Which excitation classes a density-matrix bound needs: BeNH with Be–N–H at 120°, (8e, 9o)

The model geometry is linear, with these bond lengths in Å: Be–N 1.36; N–H 1.00. From there the angle Be–N–H is set to 120°. H is the Coulomb Hamiltonian of 8 electrons in the 9 natural orbitals of a ¹A′ CASSCF/cc-pVDZ solution, with 2 inner orbitals (2 a′) kept full. This finite model is defined by its integrals in double precision, and its lower bounds say nothing about the continuum.

Orbitals (Cs labels; main atomic weights; outer means beyond the valence shells):
1 (a′): σ(Be–N, N–H); N 2s 74%, H 1s 16%
2 (a′): σ(N–H); N 2p 68%, H 1s 22%
3 (a″): π(Be–N); N 2p 80%, Be 2p 19%
4 (a′): mixed; N 2p 75%, Be 2s 11%
5 (a′): σ*(Be–N); Be 2p 36%, Be 2s 31%, non-valence 10%
6 (a″): π*(Be–N); Be 2p 70%, N 2p 19%, non-valence 11%
7 (a′): σ*(N–H); H 1s 36%, N 2p 27%, Be 2p 18%
8 (a′): σ*(Be–N, N–H); Be 2p 26%, H 1s 22%, Be 2s 18%, non-valence 12%
9 (a′): outer

The determinant Φ with occupations |222200000⟩ lies at −69.5331 hartree. E is H's lowest singlet eigenvalue, in millihartree (mEh) from there, and −E will be called the correlation energy. If operators are sorted by whether each index is filled or empty in Φ, which classes tighten the lower bound?

Energy bounds are rounded outwards (lower ones down, upper ones up). The gaps and percentages that follow come from the printed numbers.

⟨H⟩ is linear in the one- and two-electron density matrices (the moments), so its minimum under conditions that every state obeys is a lower bound, here certified in interval arithmetic. The minimizing moments are called the optimum. With annihilators a, occupations n = a†a and their total N, ⟨B†B⟩ ≥ 0 for any linear combination B of monomials aa (D), a†a† (Q) or a†a (G). For aaa (T1) or a†aa (T2), the three-electron terms cancel in ⟨B†B + BB†⟩ ≥ 0. The moments are spin-invariant, and obey the sum rules ⟨X(N − 8)⟩ = ⟨XS_z⟩ = 0 for X = 1 or a†a.

Full CI (2,744 ¹A′ functions) gives a state Ψ with the leading weights |222200000⟩ 0.917, |222020000⟩ 0.018, |221111000⟩ 0.016, |220202000⟩ 0.010, |211201100⟩ 0.0049, |212110100⟩ 0.0046 and occupations 1.981, 1.969, 1.946, 1.929, 0.069, 0.054, 0.025, 0.020, 0.006. Ψ proves E ≤ −150.584 and is numerically exact, so a lower bound's gap to that is its own slack. DQG gives E ≥ −173.9 in 0.7 s, a gap of 23.316 mEh, or 15% of the correlation energy.

Write o for an annihilator on the filled orbitals 1, 2, 3 and 4, and v for one on the empty 5, 6, 7, 8 and 9. The column Φ has ⟨B†B⟩, or ⟨B†B + BB†⟩, in Φ for a monomial B on distinct spin orbitals. Moments are uncertified. Barring one class of monomials from the B of DQG gives:
class | monomials | Φ | E ≥ without it | factor on the gap
oo (D) | C(8,2) = 28 | 1 | −181.0 | ×1.30
ov (D) | 8×10 = 80 | 0 | −176.7 | ×1.12
vv (D) | C(10,2) = 45 | 0 | −181.7 | ×1.33
o†o† (Q) | C(8,2) = 28 | 0 | −180.1 | ×1.27
o†v† (Q) | 8×10 = 80 | 0 | −174.6 | ×1.03
v†v† (Q) | C(10,2) = 45 | 1 | −180.1 | ×1.27
o†o (G) | 8×8 = 64 | 0 | −204.9 | ×2.33
o†v (G) | 8×10 = 80 | 0 | −1044 | ×38.3
v†o (G) | 10×8 = 80 | 1 | −1003 | ×36.6
v†v (G) | 10×10 = 100 | 0 | −210.7 | ×2.58

Without vv, the optimum violates D, for example on orbitals 4 [mixed] and 5 [σ*(Be–N)]. Take B₁ = a₄↓a₄↑ and B₂ = a₅↓a₅↑.
rounded mean of | Ψ | optimum
B₁†B₁ = n₄↑n₄↓ | 0.951 | 0.948
B₂†B₂ = n₅↑n₅↓ | 0.021 | 0.015
B₁†B₂ = a†₄↑a†₄↓a₅↓a₅↑ | −0.138 | −0.149
In the last column the cross term's size exceeds the Cauchy–Schwarz limit √(0.948×0.015) = 0.119. For B = B₁ + 5B₂, ⟨B†B⟩ = 0.948 + 25×0.015 − 10×0.149 = −0.167, against 0.096 in Ψ.

Without o†o†, the optimum violates Q, for example on orbitals 1 [σ(Be–N, N–H)], 4 [mixed] and 5 [σ*(Be–N)]. Take B₁ = a†₅↑a†₅↓, B₂ = a†₄↑a†₄↓ and B₃ = a†₁↑a†₁↓.
rounded mean of | Ψ | optimum
B₁†B₁ = (1−n₅↑)(1−n₅↓) = 1 − n₅↑ − n₅↓ + n₅↑n₅↓ | 0.952 | 0.948
B₂†B₂ = (1−n₄↑)(1−n₄↓) = 1 − n₄↑ − n₄↓ + n₄↑n₄↓ | 0.022 | 0.023
B₃†B₃ = (1−n₁↑)(1−n₁↓) = 1 − n₁↑ − n₁↓ + n₁↑n₁↓ | 0.002 | 0.003
B₁†B₂ = a₅↓a₅↑a†₄↑a†₄↓ = a†₄↑a†₄↓a₅↓a₅↑ | −0.138 | −0.152
B₁†B₃ = a₅↓a₅↑a†₁↑a†₁↓ = a†₁↑a†₁↓a₅↓a₅↑ | −0.015 | −0.054
B₂†B₃ = a₄↓a₄↑a†₁↑a†₁↓ = a†₁↑a†₁↓a₄↓a₄↑ | 0.003 | −0.001
For B = B₁ + 4B₂ + 4B₃, the last column gives ⟨B†B⟩ = 0.948 + 16×0.023 + 16×0.003 − 8×0.152 − 8×0.054 − 32×0.001 = −0.316, against 0.208 in Ψ.

Without o†v, the optimum violates G, for example on orbitals 2 [σ(N–H)], 3 [π(Be–N)], 6 [π*(Be–N)] and 7 [σ*(N–H)]. Take B₁ = a†₆↓a₃↓, B₂ = a†₃↑a₆↑ and B₃ = a†₂↑a₇↑.
rounded mean of | Ψ | optimum
B₁†B₁ = n₃↓(1−n₆↓) = n₃↓ − n₃↓n₆↓ | 0.970 | 0.855
B₂†B₂ = (1−n₃↑)n₆↑ = n₆↑ − n₃↑n₆↑ | 0.024 | 0.136
B₃†B₃ = (1−n₂↑)n₇↑ = n₇↑ − n₂↑n₇↑ | 0.011 | 0.123
B₁†B₂ = a†₃↓a₆↓a†₃↑a₆↑ = a†₃↑a†₃↓a₆↓a₆↑ | −0.106 | −0.343
B₁†B₃ = a†₃↓a₆↓a†₂↑a₇↑ = −a†₂↑a†₃↓a₇↑a₆↓ | 0.043 | 0.329
B₂†B₃ = a†₆↑a₃↑a†₂↑a₇↑ = −a†₂↑a†₆↑a₇↑a₃↑ | −0.013 | 0.004
For B = B₁ + B₂ − B₃, the last column gives ⟨B†B⟩ = 0.855 + 0.136 + 0.123 − 2×0.343 − 2×0.329 − 2×0.004 = −0.238, against 0.733 in Ψ.

Now add one three-index class to DQG. An eigenvalue is the least value of a condition's mean square over B with coefficients of norm 1, here at the DQG optimum (– if above −10⁻⁵).
class | monomials | Φ | eigenvalue | E ≥ | gap closed
ooo (T1) | C(8,3) = 56 | 1 | – | −173.9 | 0%
oov (T1) | C(8,2)×10 = 280 | 0 | −0.0053 | −170.28 | 16%
ovv (T1) | 8×C(10,2) = 360 | 0 | −0.0052 | −169.38 | 19%
vvv (T1) | C(10,3) = 120 | 1 | – | −173.9 | 0%
o†oo (T2) | 8×C(8,2) = 224 | 0 | – | −173.9 | 0%
o†ov (T2) | 8×8×10 = 640 | 0 | −0.0046 | −170.53 | 14%
o†vv (T2) | 8×C(10,2) = 360 | 1 | – | −173.9 | 0%
v†oo (T2) | 10×C(8,2) = 280 | 1 | – | −173.9 | 0%
v†ov (T2) | 10×8×10 = 800 | 0 | −0.0063 | −167.87 | 26%
v†vv (T2) | 10×C(10,2) = 450 | 0 | −0.0039 | −173.2 | 3.0%

Within v†ov, the DQG optimum violates T2, for example on orbitals 1 [σ(Be–N, N–H)], 2 [σ(N–H)], 5 [σ*(Be–N)], 7 [σ*(N–H)] and 8 [σ*(Be–N, N–H)]. Take B₁ = a†₅↓a₇↑a₁↑ and B₂ = a†₅↓a₈↑a₂↑ (braces are anticommutators).
rounded mean of | Ψ | DQG
{B₁†, B₁} = n₁↑(1−n₅↓)n₇↑ + (1−n₁↑)n₅↓(1−n₇↑) = n₅↓ − n₁↑n₅↓ + n₁↑n₇↑ − n₅↓n₇↑ | 0.0106 | 0.0118
{B₂†, B₂} = n₂↑(1−n₅↓)n₈↑ + (1−n₂↑)n₅↓(1−n₈↑) | 0.0076 | 0.0025
{B₁†, B₂} = [(1−n₅↓) + n₅↓]a†₁↑a†₇↑a₈↑a₂↑ = a†₁↑a†₇↑a₈↑a₂↑ | 0.0070 | 0.0073
In the last column the cross term's size exceeds the Cauchy–Schwarz limit √(0.0118×0.0025) = 0.0054. For B = B₁ − 2B₂, ⟨B†B + BB†⟩ = 0.0118 + 4×0.0025 − 4×0.0073 = −0.0074, against 0.0130 in Ψ. Alone, this 2×2 block gains next to nothing.

Two classes in the same B also bring their cross terms. The best six of the 21 pairs within T1 or T2:
pair | their separate shares | E ≥ | gap closed
o†vv with v†ov | 0% and 26% | −163.45 | 45%
o†ov with v†vv | 14% and 3.0% | −163.70 | 44%
o†oo with v†ov | 0% and 26% | −164.19 | 42%
oov with vvv | 16% and 0% | −165.31 | 37%
o†ov with v†ov | 14% and 26% | −165.51 | 36%
oov with ovv | 16% and 19% | −166.13 | 33%

Across o†vv and v†ov, the DQG optimum violates T2, for example on orbitals 2 [σ(N–H)], 4 [mixed], 5 [σ*(Be–N)], 7 [σ*(N–H)], 8 [σ*(Be–N, N–H)] and 9 [outer]. Take B₁ = a†₄↓a₈↑a₇↑, B₂ = a†₅↓a₉↑a₂↑ and B₃ = a†₅↓a₈↑a₂↑, with {B₁†, B₂} = 0.
rounded mean of | Ψ | DQG
{B₁†, B₁} = (1−n₄↓)n₇↑n₈↑ + n₄↓(1−n₇↑)(1−n₈↑) = n₄↓ − n₄↓n₇↑ − n₄↓n₈↑ + n₇↑n₈↑ | 0.9469 | 0.9453
{B₂†, B₂} = n₂↑(1−n₅↓)n₉↑ + (1−n₂↑)n₅↓(1−n₉↑) | 0.0041 | 0.0034
{B₃†, B₃} = n₂↑(1−n₅↓)n₈↑ + (1−n₂↑)n₅↓(1−n₈↑) | 0.0076 | 0.0025
{B₁†, B₃} = [n₈↑ + (1−n₈↑)]a†₅↓a†₇↑a₄↓a₂↑ = a†₅↓a†₇↑a₄↓a₂↑ | 0.0407 | 0.0430
{B₂†, B₃} = [n₂↑(1−n₅↓) − (1−n₂↑)n₅↓]a†₉↑a₈↑ = (n₂↑ − n₅↓)a†₉↑a₈↑ | 0.0010 | 0.0031
For B = B₁ + 9B₂ − 14B₃, the last column gives ⟨B†B + BB†⟩ = 0.9453 + 81×0.0034 + 196×0.0025 − 28×0.0430 − 252×0.0031 = −0.2745, against 1.3770 in Ψ. Alone, this 3×3 block gains next to nothing.

Across o†ov and v†vv, the DQG optimum violates T2, for example on orbitals 1 [σ(Be–N, N–H)], 2 [σ(N–H)], 5 [σ*(Be–N)], 7 [σ*(N–H)] and 8 [σ*(Be–N, N–H)]. Take B₁ = a†₁↓a₅↑a₂↑, B₂ = a†₈↓a₈↑a₇↑ and B₃ = a†₈↓a₇↑a₅↑, with {B₁†, B₂} = 0.
rounded mean of | Ψ | DQG
{B₁†, B₁} = (1−n₁↓)n₂↑n₅↑ + n₁↓(1−n₂↑)(1−n₅↑) = n₁↓ − n₁↓n₂↑ − n₁↓n₅↑ + n₂↑n₅↑ | 0.0131 | 0.0130
{B₂†, B₂} = n₇↑n₈↑(1−n₈↓) + (1−n₇↑)(1−n₈↑)n₈↓ | 0.0056 | 0.0044
{B₃†, B₃} = n₅↑n₇↑(1−n₈↓) + (1−n₅↑)(1−n₇↑)n₈↓ | 0.0073 | 0.0019
{B₁†, B₃} = −[n₅↑ + (1−n₅↑)]a†₂↑a†₈↓a₇↑a₁↓ = −a†₂↑a†₈↓a₇↑a₁↓ | −0.0044 | −0.0050
{B₂†, B₃} = −[n₇↑(1−n₈↓) − (1−n₇↑)n₈↓]a†₈↑a₅↑ = −(n₇↑ − n₈↓)a†₈↑a₅↑ | 0.0003 | 0.0027
For B = B₁ − B₂ + 2B₃, the last column gives ⟨B†B + BB†⟩ = 0.0130 + 0.0044 + 4×0.0019 − 4×0.0050 − 4×0.0027 = −0.0058, against 0.0291 in Ψ. Alone, this 3×3 block gains next to nothing.

From the best pair, classes are added according to the eigenvalue that they expose at the last optimum.
added | eigenvalue | spin-adapted operators | E ≥ | gap over −E | DQG gap closed | seconds
o†vv, v†ov | −0.0097 | 440 | −163.45 | 8.5% | 45% | 1.4
o†oo | −0.0038 | 528 | −157.47 | 4.6% | 70% | 1.9
o†ov | −0.0025 | 768 | −154.93 | 2.9% | 81% | 5.0
v†vv | −0.00082 | 943 | −152.80 | 1.5% | 90% | 9.1
v†oo | −0.00016 | 1053 | −151.564 | 0.65% | 96% | 12
ooo, oov, ovv, vvv | not calculated | 1377 | −151.564 | 0.65% | 96% | 13

With 32% of the operators, o†vv and v†ov bring 47% of what all of T1 and T2 bring.